Bounds from the relative motion of a pair: 6 bosons in a 3D trap at coupling 1

In the 3D continuum and in oscillator units, 6 bosons have H = Σ (pᵢ² + rᵢ²)/2 + Σ 1/rᵢⱼ, with 15 pairs. Bound the lowest energy E.

Final and intermediate bounds are rounded outwards (lower ones down, upper ones up), with their coefficients rounded in the safe direction. Gaps come from the printed bounds.

1. Hall and Post's identity. Σ pᵢ² = ((Σ pᵢ)² + Σ (pᵢ − pⱼ)²)/6, and the same holds for positions. So H is the centre of mass, at 3/2, plus 1/3 of a sum over pairs of h = −∇² + r²/4 + 3/r.

2. The pair. If φu > 0 and Q = r(h − ε)(φu)/φ ≥ 0, then h ≥ ε at that angular momentum, by Barta's inequality. The polynomial u is the series solution of Q = 0, cut off and rounded down.
ε = 3.29, φ = exp(−0.205r²): Q = −ru″ − (2 − 0.82r²)u′ + (3 − 2.06r + 0.0819r³)u.
Then u = 1 + 1.5r gives Q ≥ 2.44r − 1.86r² + 0.0819r³ + 0.122r⁴ ≥ r(r − 2.042)²(0.58014 + 0.122r), term by term.
Hence E ≥ 3/2 + 5·3.29 = 17.95.

3. A trial state. With all 6 in exp(−r²/2), the relative motion has the oscillator energy 15/2, half of it kinetic, and Σ⟨1/rᵢⱼ⟩ = 15·√(2/π) ≤ 11.969.

4. The upper bound. Stretching only the relative coordinates by t gives ⟨H⟩ ≤ 3/2 + 15/(4t²) + 15t²/4 + 11.969/t. At t = 1.33, E ≤ 19.253.

Result: 17.95 ≤ E ≤ 19.253. The gap is 12.7% of the trial energy's rise above the free level, 19.253 − 9 = 10.253. The pair's numerical solution, which guided each ε, would raise 17.95 to 18.573 (uncertified).

Second case. 6 bosons have H = Σ (pᵢ² + rᵢ²)/2 + Σ 1.7/rᵢⱼ, with 15 pairs.

1. Hall and Post's identity. Σ pᵢ² = ((Σ pᵢ)² + Σ (pᵢ − pⱼ)²)/6, and the same holds for positions. So H is the centre of mass, at 3/2, plus 1/3 of a sum over pairs of h = −∇² + r²/4 + 5.1/r.

2. The pair.
ε = 4.17, φ = exp(−0.165r²): Q = −ru″ − (2 − 0.66r²)u′ + (5.1 − 3.18r + 0.1411r³)u.
Then u = 1 + 2.5r gives Q ≥ 0.1 + 9.57r − 6.3r² + 0.141r³ + 0.352r⁴ ≥ r(r − 2.32)²(1.774 + 0.352r), term by term.
ε = 4.37, φ = exp(−0.225r²): Q = −ru″ − (2 − 0.9r²)u′ + (5.1 − 3.02r + 0.0475r³)u.
Then u = 1 + 2.5r + 1.6r² gives Q ≥ 0.1 + 0.13r + 2.86r² − 1.91r³ + 0.118r⁴ + 0.076r⁵ ≥ r²(r − 2.423)²(0.48629 + 0.076r), term by term.
The first polynomial gives E ≥ 3/2 + 5·4.17 = 22.35, and the last E ≥ 3/2 + 5·4.37 = 23.35.

3. A trial state. As in the last case.

4. The upper bound. Stretching only the relative coordinates by t gives ⟨H⟩ ≤ 3/2 + 15/(4t²) + 15t²/4 + 20.348/t. At t = 1.5, E ≤ 25.170.

Result: 23.35 ≤ E ≤ 25.170. Relative to the trial energy's rise above the free level, 25.170 − 9 = 16.17, the gaps are 17.4% (first polynomial) and 11.3% (last polynomial). The pair's numerical solution would raise 23.35 to 23.703 (uncertified).

Third case. 6 bosons have H = Σ (pᵢ² + rᵢ²)/2 + Σ 2.3/rᵢⱼ, with 15 pairs.

1. Hall and Post's identity. Σ pᵢ² = ((Σ pᵢ)² + Σ (pᵢ − pⱼ)²)/6, and the same holds for positions. So H is the centre of mass, at 3/2, plus 1/3 of a sum over pairs of h = −∇² + r²/4 + 6.9/r.

2. The pair.
ε = 4.8, φ = exp(−0.125r²): Q = −ru″ − (2 − 0.5r²)u′ + (6.9 − 4.05r + 0.1875r³)u.
Then u = 1 + 3.4r gives Q ≥ 0.1 + 19.4r − 12.1r² + 0.187r³ + 0.637r⁴ ≥ r(r − 2.43)²(3.282 + 0.637r), term by term.
ε = 5.10, φ = exp(−0.205r²): Q = −ru″ − (2 − 0.82r²)u′ + (6.9 − 3.87r + 0.0819r³)u.
Then u = 1 + 3.45r + 3.32r² gives Q ≥ 0.015r + 12.38r² − 7.322r³ + 0.2825r⁴ + 0.2719r⁵ ≥ r²(r − 2.670)²(1.7344 + 0.2719r), term by term.
ε = 5.198, φ = exp(−0.24r²): Q = −ru″ − (2 − 0.96r²)u′ + (6.9 − 3.758r + 0.0196r³)u.
Then u = 1 + 3.45r + 3.341r² + 1.116r³ gives Q ≥ 0.001r + 0.0078r² + 1.5792r³ − 0.91223r⁴ + 0.065483r⁵ + 0.021873r⁶ ≥ r³(r − 2.87)²(0.1910 + 0.021873r), term by term.
The first polynomial gives E ≥ 3/2 + 5·4.8 = 25.5, and the last E ≥ 3/2 + 5·5.198 = 27.49.

3. A trial state. As in the last case.

4. The upper bound. Stretching only the relative coordinates by t gives ⟨H⟩ ≤ 3/2 + 15/(4t²) + 15t²/4 + 27.529/t. At t = 1.6, E ≤ 29.78.

Result: 27.49 ≤ E ≤ 29.78. Relative to the trial energy's rise above the free level, 29.78 − 9 = 20.78, the gaps are 20.6% (first polynomial) and 11.0% (last polynomial). The pair's numerical solution would raise 27.49 to 27.59 (uncertified).